Temple and Schur bounds for Cr₂Mn₂ as a cubane

Sites 1, 3 are Cr³⁺ (s = 3/2); sites 2, 4 are Mn²⁺ (s = 5/2). H = Σ J Sᵢ·Sⱼ over 6 bonds (model values, cm⁻¹):
J = 14 on 1–2
J = 12 on 1–3, 1–4
J = 8 on 2–3, 3–4
J = 5 on 2–4
Bound E(S), the lowest energy of total spin S, and find the ground state's spin.

Bounds are rounded outwards (lower ones down, upper ones up), and the squared elements w and the terms of Schur's sum are rounded up. Errors and differences come from the printed numbers.

With S(…) summing spins, H is H₀ = 5 S₂·S₄ + 8 S(2,4)·S₃ + 12 S₁·S(2,3,4) plus V = 2 S₁·S₂. If S(2,4) and S(2,3,4) have spins a and b, H₀ has Kambe's levels ε = −1.5 a(a+1) − 2 b(b+1) + 6 S(S+1) − 81.25. Also 2 S₁·S₂ ≥ −2×(3/2)×(5/2 + 1) = −10.5.

By Weyl, a sector's nth level is at least its nth ε − 10.5; ρ is this bound for n = 2. Its first Kambe state has ⟨H⟩ = η ≥ E, where each bond of V adds J × projection factors × the dot product of the groups it joins. V's squared elements w to other states follow from 6j symbols, and only nonzero ones are listed. Temple gives E ≥ η − Σw/(ρ − η) if η < ρ. The Schur complement gives E ≥ L if L < ρ and Σ w/(ε − 10.5 − L) ≤ η − L.

S = 2, 14 multiplets: (a, b) = (5, 7/2) at ε = −121.75, (4, 7/2) at −106.75, (3, 7/2) at −94.75, (4, 5/2) at −92.75, …
  η = −121.75 + 2×(2/3)×(−27/4) = −130.75, and ρ = −117.25.
  To (4, 7/2) at −106.75: w = 2²×33/112 < 1.179
  To (4, 5/2) at −92.75: w = 2²×55/42 < 5.239
  Temple: E ≥ −130.75 − 6.418/13.5 ≥ −131.226.
  Schur: L = −131.025 works, as 1.179/13.775 + 5.239/27.775 ≤ 0.0856 + 0.1887 = 0.2743 ≤ 0.275.

S = 1, 10 multiplets: (a, b) = (4, 5/2) at ε = −116.75, (3, 5/2) at −104.75, (2, 5/2) at −95.75, (3, 3/2) at −94.75, …
  η = −116.75 + 2×(5/7)×(−21/4) = −124.25, and ρ = −115.25.
  To (3, 5/2) at −104.75: w = 2²×27/28 < 3.858
  To (3, 3/2) at −94.75: w = 2²×12/7 < 6.858
  Temple: E ≥ −124.25 − 10.716/9 ≥ −125.441.
  Schur: L = −124.994 works, as 3.858/9.744 + 6.858/19.744 ≤ 0.396 + 0.3474 = 0.7434 ≤ 0.744.

Diagonalization certifies −130.965754 ≤ E(2) ≤ −130.965753. Errors from that upper end, relative to η − E ≈ −130.75 + 130.965753 = 0.215753, with Schur and Ritz keeping the lowest Kambe states exactly:
  Weyl: ≥ −132.25 (595%)
  Temple: ≥ −131.226 (121%)
  1 state: ≥ −131.025 (27%), ≤ −130.75 (100%)
  2 states: ≥ −130.995 (14%), ≤ −130.818 (68%)
  3 states: ≥ −130.995 (14%), ≤ −130.818 (68%)
  5 states: ≥ −130.96629 (0.25%), ≤ −130.9633 (1.1%)
  9 states: ≥ −130.965757 (<0.01%), ≤ −130.965739 (<0.01%)
Second-order perturbation theory, −130.75 − 1.179/15 − 5.239/29 ≈ −131.009, is too low by 20% of η − E.

For other spins Weyl gives E(0) ≥ −117.25 from (3, 3/2), E(3) ≥ −114.25 from (5, 9/2), E(4) ≥ −88.25 from (5, 11/2), and no less for the rest. So S = 2 is lowest, by between −124.994 + 130.965753 = 5.971753 and −124.25 + 130.965754 = 6.715754 cm⁻¹.